He⁺ in a 120° wedge of a ball: local-energy bounds

In atomic units, H = −½∇² − 2/r acts in the 3D continuum region r < 5, 0 < φ < 2π/3, with ψ = 0 at r = 5 and ψ = 0 on the flat part of the boundary. The wave function is regular at r = 0. Bound E, the lowest level with the angular factor (sin θ)^(3/2) sin(3φ/2), from both sides. Levels are counted within that sector.

Bounds, including intermediate ones, are rounded outwards (lower ones down, upper ones up). Gaps and shortfalls come from the printed numbers.

Removing the wall at r = 5 lowers every level, to the Coulomb level n = 3/2 + 1 = 5/2, so E ≥ −2²/(2·2.5²) = −0.3200. A share 0.78 of the kinetic energy holds −2/r above its level n = 5/2, −0.32/0.78. The other 0.22 sees the empty cavity, whose lowest level exceeds 0.5274, so E ≥ 0.22·0.5274 − 0.32/0.78 ≥ −0.2943. The tangent 2/r ≤ (15/8)/r² + 8/15 turns the empty cavity's Bessel order 2 into 1/2. That function's first positive zero exceeds 3.141, so E ≥ 3.141²/50 − 8/15 ≥ −0.3361.

The angular factor is an eigenfunction of the angular Laplacian with eigenvalue −15/4. Put r = 5x and write the radial function as r^(3/2) f(x). On 0 < x < 1,
  Hf = [−x f″ − 5f′ − 20f]/(50x).
The boundary condition is f(1) = 0. If f > 0 inside, E lies between the extremes of the local energy e = Hf/f (Barta). For e to stay finite, f needs f′(0) = −4f(0) (the cusp) and f″(1) = −5f′(1).

For f = a₀ + a₁x + a₂x² + a₃x³ that means 4a₀ + a₁ = 0, a₀ + a₁ + a₂ + a₃ = 0 and 5a₁ + 12a₂ + 21a₃ = 0, so f = 9 − 36x + 43x² − 16x³ = (1 − x)(9 − 27x + 16x²). It has a zero between 0 and 1/2, since f(1/2) = −1/4, and gives no bound.

Degree 5 allows:
  f = (1 − x)(32 − 96x + 129x² − 85x³ + 22x⁴) = 32 − 128x + 225x² − 214x³ + 107x⁴ − 22x⁵,
  f′ = −128 + 450x − 642x² + 428x³ − 110x⁴,
  f″ = 450 − 1284x + 1284x² − 440x³,
  50x·Hf = −140x − 6x² + 856x³ − 1150x⁴ + 440x⁵,
  e = (−70 − 73x + 355x² − 220x³)/(800 − 2400x + 3225x² − 2125x³ + 550x⁴).
Expand both polynomials in x^j(1 − x)^(4 − j):
j | numerator | denominator | ratio
0 | −70 | 800 | −0.088
1 | −353 | 800 | −0.441
2 | −284 | 825 | −0.344
3 | −9 | 325 | −0.028
4 | −8 | 50 | −0.160
The denominators are positive, so f has no other zero and e is a weighted mean of the ratios. Rows 1 and 3, rounded outwards, prove −0.442 ≤ E ≤ −0.027. Subdivision sharpens that to −0.260 ≤ E ≤ −0.087, with e least near x = 0.52.

Degree 8 does better:
  f = (1 − x)(165 − 495x + 762x² − 784x³ + 581x⁴ − 303x⁵ + 99x⁶ − 15x⁷) = 165 − 660x + 1257x² − 1546x³ + 1365x⁴ − 884x⁵ + 402x⁶ − 114x⁷ + 15x⁸,
  f′ = −660 + 2514x − 4638x² + 5460x³ − 4420x⁴ + 2412x⁵ − 798x⁶ + 120x⁷,
  f″ = 2514 − 9276x + 16380x² − 17680x³ + 12060x⁴ − 4788x⁵ + 840x⁶,
  50x·Hf = −1884x + 7326x² − 12760x³ + 12480x⁴ − 6440x⁵ + 738x⁶ + 840x⁷ − 300x⁸,
  e = (−942 + 2721x − 3659x² + 2581x³ − 639x⁴ − 270x⁵ + 150x⁶)/(4125 − 12375x + 19050x² − 19600x³ + 14525x⁴ − 7575x⁵ + 2475x⁶ − 375x⁷).
Expand both polynomials in x^j(1 − x)^(7 − j):
j | numerator | denominator | ratio
0 | −942 | 4125 | −0.22836
1 | −3873 | 16500 | −0.23473
2 | −7115 | 31425 | −0.22641
3 | −7869 | 34400 | −0.22875
4 | −5455 | 23500 | −0.23213
5 | −2258 | 9900 | −0.22808
6 | −546 | 2375 | −0.22989
7 | −58 | 250 | −0.23200
Rows 1 and 2 prove −0.23473 ≤ E ≤ −0.22641. Subdivision sharpens that to −0.23200 ≤ E ≤ −0.22836, with e least at x = 1.

The next level in the sector is Δ ≈ 0.738 higher. Polynomials fitted to flatten e about a numerical solution's energy, checked exactly, give:
degree | lower | upper | gap/Δ | seconds
5 | −0.30 | −0.13 | 0.23 | 0.006
7 | −0.2319 | −0.2276 | 0.0058 | 0.01
9 | −0.229804 | −0.229751 | 7.2e-5 | 0.01
11 | −0.22977828 | −0.22977785 | 5.8e-7 | 0.02

At E ≈ −0.2298 the eigenfunction's series begins 1 − 4x + 7.62x² − 9.45x³ + 8.64x⁴ − 6.25x⁵, and f/165 begins 1 − 4x + 7.62x² − 9.37x³ + 8.27x⁴ − 5.36x⁵. The printed f of degree 8 has ⟨r⟩ ≈ 2.637, against 2.636 for the eigenfunction (both uncertified). Its bounds are 0.0049 Δ apart, while its mean energy is only 4.9e-8 Δ above E (from unrounded values). The comparison bounds fall short of the best upper bound by 0.12 Δ (free atom), 0.087 Δ (shared kinetic energy) and 0.14 Δ (inverse-square tangent).

The sector's lowest level of H + g/r is concave in g, with slope ⟨1/r⟩. Local-energy bounds put it above −0.18739 at g = 0.1, above −0.27285 at g = −0.1 and below −0.22977 at g = 0. The two chords give 0.4238 ≤ ⟨1/r⟩ ≤ 0.4308.